Order of two Bloch levels at M in a tetragonal lattice with space group P4₂/n

A particle in the infinite continuum has H = −∇² + V, with

V = −C₁ + 1.5 C₂ − 0.5 C₃
C₁ = sin x sin y
C₂ = cos x cos y cos z
C₃ = sin(2x − y) sin z − sin(x + 2y) sin z

The coordinates are the phases bᵢ·r of the cell's reciprocal basis, so ∇² = ∂x² + ∂y² + 1.5∂z², with energies in units of ħ²b₁²/2m. Reciprocal vectors G = (h, j, l) have integer entries, and |G|² = h² + j² + 1.5l².

At Bloch vector k = (1/2, 1/2, 0), sector A is odd under (x, y, z) → (−x + π, −y + π, z) and (x + π, y + π, −z). Sector B is odd under (y, −x + π, −z + π). Bound their lowest levels, E_A and E_B, and Δ = E_B − E_A.

Bounds are rounded outwards (lower ones down, upper ones up), and each term in a sum's upper bound is rounded up. Percentages, and bounds on Δ for this V, come from the printed numbers.

Term by term V ≥ −(1×1 + 1.5×1 + 0.5×2) = −3.5, and subdividing the cell proves V ≥ v = −2.01.

Sector A has symmetrized waves of kinetic energy 0.5, 2, 2, …, of which twelve are needed.

function | kinetic energy t | mean square
f₁ = cos(x/2 + y/2) | 0.5 | 1/2
f₂ = cos(x/2 + y/2) cos z | 2 | 1/4
f₃ = cos(3x/2 − y/2) | 2.5 | 1/2
f₄ = cos(x/2 − 3y/2) | 2.5 | 1/2
f₅ = cos(3x/2 − y/2) cos z | 4 | 1/4
f₆ = sin(x/2 + 3y/2) sin z | 4 | 1/4
f₇ = cos(x/2 − 3y/2) cos z | 4 | 1/4
f₈ = cos(3x/2 + 3y/2) | 4.5 | 1/2
f₉ = cos(3x/2 + 3y/2) cos z | 6 | 1/4
f₁₀ = sin(3x/2 − 3y/2) sin z | 6 | 1/4
f₁₁ = sin(5x/2 − y/2) sin z | 8 | 1/4
f₁₂ = sin(3x/2 + 5y/2) sin z | 10 | 1/4

C₁f₁ = −(1/4) f₁ + (1/4) f₃ + (1/4) f₄ − (1/4) f₈
C₂f₁ = (1/4) f₂ + (1/4) f₅ + (1/4) f₇ + (1/4) f₉
C₃f₁ = −(1/2) f₆ + (1/2) f₁₀ + (1/2) f₁₁ − (1/2) f₁₂
Vf₁ = 0.25 f₁ + 0.375 f₂ − 0.25 f₃ − 0.25 f₄ + 0.375 f₅ + 0.25 f₆ + 0.375 f₇ + 0.25 f₈ + 0.375 f₉ − 0.25 f₁₀ − 0.25 f₁₁ + 0.25 f₁₂

So f₁ has energy θ = 0.5 + 0.25 = 0.75, and squared couplings (after normalization) w₂ = 0.375²/2 = 0.0703125, w₃ = 0.25² = 0.0625, w₄ = 0.25² = 0.0625, w₅ = 0.375²/2 = 0.0703125, w₆ = 0.25²/2 = 0.03125, w₇ = 0.375²/2 = 0.0703125, w₈ = 0.25² = 0.0625, w₉ = 0.375²/2 = 0.0703125, w₁₀ = 0.25²/2 = 0.03125, w₁₁ = 0.25²/2 = 0.03125 and w₁₂ = 0.25²/2 = 0.03125. W = V − v is nonnegative with mean 2.26 in f₁, so Cauchy–Schwarz gives W ≥ |Wf₁⟩⟨Wf₁|/⟨f₁, Wf₁⟩ (Aronszajn). This rank-one term lifts the lowest level of −∇² + v from −1.51 to at least E, for any E between that and the next level, −0.01, at which Σ w/(t + v − E) ≤ 2.26²/(E + 1.51) − 2.26. At E = −0.09 the left side is 0.0703125/0.08 + 0.125/0.58 + 0.171875/2.08 + 0.0625/2.58 + 0.1015625/4.08 + 0.03125/6.08 + 0.03125/8.08 ≤ 0.879 + 0.216 + 0.083 + 0.025 + 0.025 + 0.006 + 0.004 = 1.238 and the right is at least 1.336, so E_A ≥ −0.09. V averages 0.25 in f₂, so f₁ + u f₂ has energy (0.75 + 0.375 u + 1.125 u²)/(1 + 0.5 u²), and u = −0.24 gives E_A ≤ 0.71.

Sector B starts at t = 0.5, 2, 2, …, of which twelve are needed.

function | t | mean square
g₁ = sin(x/2 + y/2) − cos(x/2 − y/2) | 0.5 | 1
g₂ = sin(x/2 + y/2) cos z + cos(x/2 − y/2) cos z | 2 | 1/2
g₃ = cos(3x/2 + y/2) − sin(x/2 − 3y/2) | 2.5 | 1
g₄ = sin(3x/2 − y/2) + cos(x/2 + 3y/2) | 2.5 | 1
g₅ = cos(3x/2 + y/2) cos z + sin(x/2 − 3y/2) cos z | 4 | 1/2
g₆ = sin(3x/2 − y/2) sin z + cos(x/2 + 3y/2) sin z | 4 | 1/2
g₇ = sin(3x/2 − y/2) cos z − cos(x/2 + 3y/2) cos z | 4 | 1/2
g₈ = sin(3x/2 + 3y/2) + cos(3x/2 − 3y/2) | 4.5 | 1
g₉ = sin(3x/2 + 3y/2) sin z + cos(3x/2 − 3y/2) sin z | 6 | 1/2
g₁₀ = sin(3x/2 + 3y/2) cos z − cos(3x/2 − 3y/2) cos z | 6 | 1/2
g₁₁ = cos(5x/2 − y/2) sin z − sin(x/2 + 5y/2) sin z | 8 | 1/2
g₁₂ = sin(5x/2 − 3y/2) sin z − cos(3x/2 + 5y/2) sin z | 10 | 1/2

C₁g₁ = (1/4) g₁ + (1/4) g₃ + (1/4) g₄ − (1/4) g₈
C₂g₁ = −(1/4) g₂ − (1/4) g₅ + (1/4) g₇ + (1/4) g₁₀
C₃g₁ = −(1/2) g₆ + (1/2) g₉ − (1/2) g₁₁ − (1/2) g₁₂
Vg₁ = −0.25 g₁ − 0.375 g₂ − 0.25 g₃ − 0.25 g₄ − 0.375 g₅ + 0.25 g₆ + 0.375 g₇ + 0.25 g₈ − 0.25 g₉ + 0.375 g₁₀ + 0.25 g₁₁ + 0.25 g₁₂

Here θ = 0.5 − 0.25 = 0.25, and w₂ = 0.375²/2 = 0.0703125, w₃ = 0.25² = 0.0625, w₄ = 0.25² = 0.0625, w₅ = 0.375²/2 = 0.0703125, w₆ = 0.25²/2 = 0.03125, w₇ = 0.375²/2 = 0.0703125, w₈ = 0.25² = 0.0625, w₉ = 0.25²/2 = 0.03125, w₁₀ = 0.375²/2 = 0.0703125, w₁₁ = 0.25²/2 = 0.03125 and w₁₂ = 0.25²/2 = 0.03125. Now W has mean 1.76, and E = −0.23 lies between −1.51 and −0.01. The sum is 0.0703125/0.22 + 0.125/0.72 + 0.171875/2.22 + 0.0625/2.72 + 0.1015625/4.22 + 0.03125/6.22 + 0.03125/8.22 ≤ 0.320 + 0.174 + 0.078 + 0.023 + 0.025 + 0.006 + 0.004 = 0.630, against 1.76²/1.28 − 1.76 ≥ 0.66, so E_B ≥ −0.23. V averages −0.25 in g₂, so g₁ + u g₂ has energy (0.25 − 0.375 u + 0.875 u²)/(1 + 0.5 u²), and u = 0.24 gives E_B ≤ 0.21.

So far −0.94 ≤ Δ ≤ 0.3, which leaves the order open. Now let P project on a sector's n functions of least kinetic energy, listed above or not. Ritz's upper bound ignores the rest. Schur's lower bound keeps the couplings to them, but lowers V to −2.01 among them. Aronszajn's lowers W = V + 2.01 ≥ 0 to WP(PWP)⁻¹PW, and also bounds the second level, which Temple's inequality needs.

sector | n | Ritz (upper) | Schur | Aronszajn | Temple | (upper − best lower)/splitting | time
A | 1 | 0.75 | −0.14 | −0.09 | no bound | 193% | 3 ms
A | 3 | 0.71 | 0.07 | 0.18 | no bound | 122% | 4 ms
A | 9 | 0.551 | 0.500 | 0.502 | 0.404 | 11% | 5 ms
A | 20 | 0.5253 | 0.5176 | 0.5178 | 0.4853 | 1.7% | 7 ms
A | 47 | 0.51951 | 0.51912 | 0.51912 | 0.51595 | 0.090% | 10 ms
A | 106 | 0.5191741 | 0.5191720 | 0.5191720 | 0.5191371 | 0.00048% | 31 ms
B | 1 | 0.25 | −0.30 | −0.23 | no bound | 110% | 4 ms
B | 3 | 0.21 | −0.11 | −0.05 | −1.51 | 60% | 5 ms
B | 9 | 0.132 | 0.056 | 0.062 | −0.081 | 16% | 5 ms
B | 20 | 0.0889 | 0.0821 | 0.0823 | 0.0499 | 1.5% | 6 ms
B | 47 | 0.08361 | 0.08342 | 0.08342 | 0.08165 | 0.044% | 12 ms
B | 106 | 0.0834446 | 0.0834426 | 0.0834427 | 0.0834087 | 0.00044% | 30 ms

Hence −0.4357314 ≤ Δ ≤ −0.4357274, and B is lower. Among all the levels at this k (uncertified), E_A is shared by bands 3 and 4 and E_B is shared by bands 1 and 2.

First-order perturbation theory gives Δ = −0.5. Second order gives 0.75 − 0.0703125/1.5 − 0.125/2 − 0.171875/3.5 − 0.0625/4 − 0.1015625/5.5 − 0.03125/7.5 − 0.03125/9.5 ≈ 0.550 for A, which is provably too high, by about 7.1% of |Δ|. For B it gives 0.25 − 0.0703125/1.5 − 0.125/2 − 0.171875/3.5 − 0.0625/4 − 0.1015625/5.5 − 0.03125/7.5 − 0.03125/9.5 ≈ 0.050, which is provably too low, by about 7.7% of |Δ|.

With λV in place of V, second order predicts Δ ≈ −0.5 λ.

λ | predicted | certified Δ
−1 | 0.500 | [0.429, 0.430]
0.25 | −0.125 | [−0.124, −0.123]
0.5 | −0.250 | [−0.241, −0.240]
1 | −0.500 | [−0.436, −0.435]
2 | −1.00 | [−0.659, −0.658]
4 | −2.00 | [−0.917, −0.916]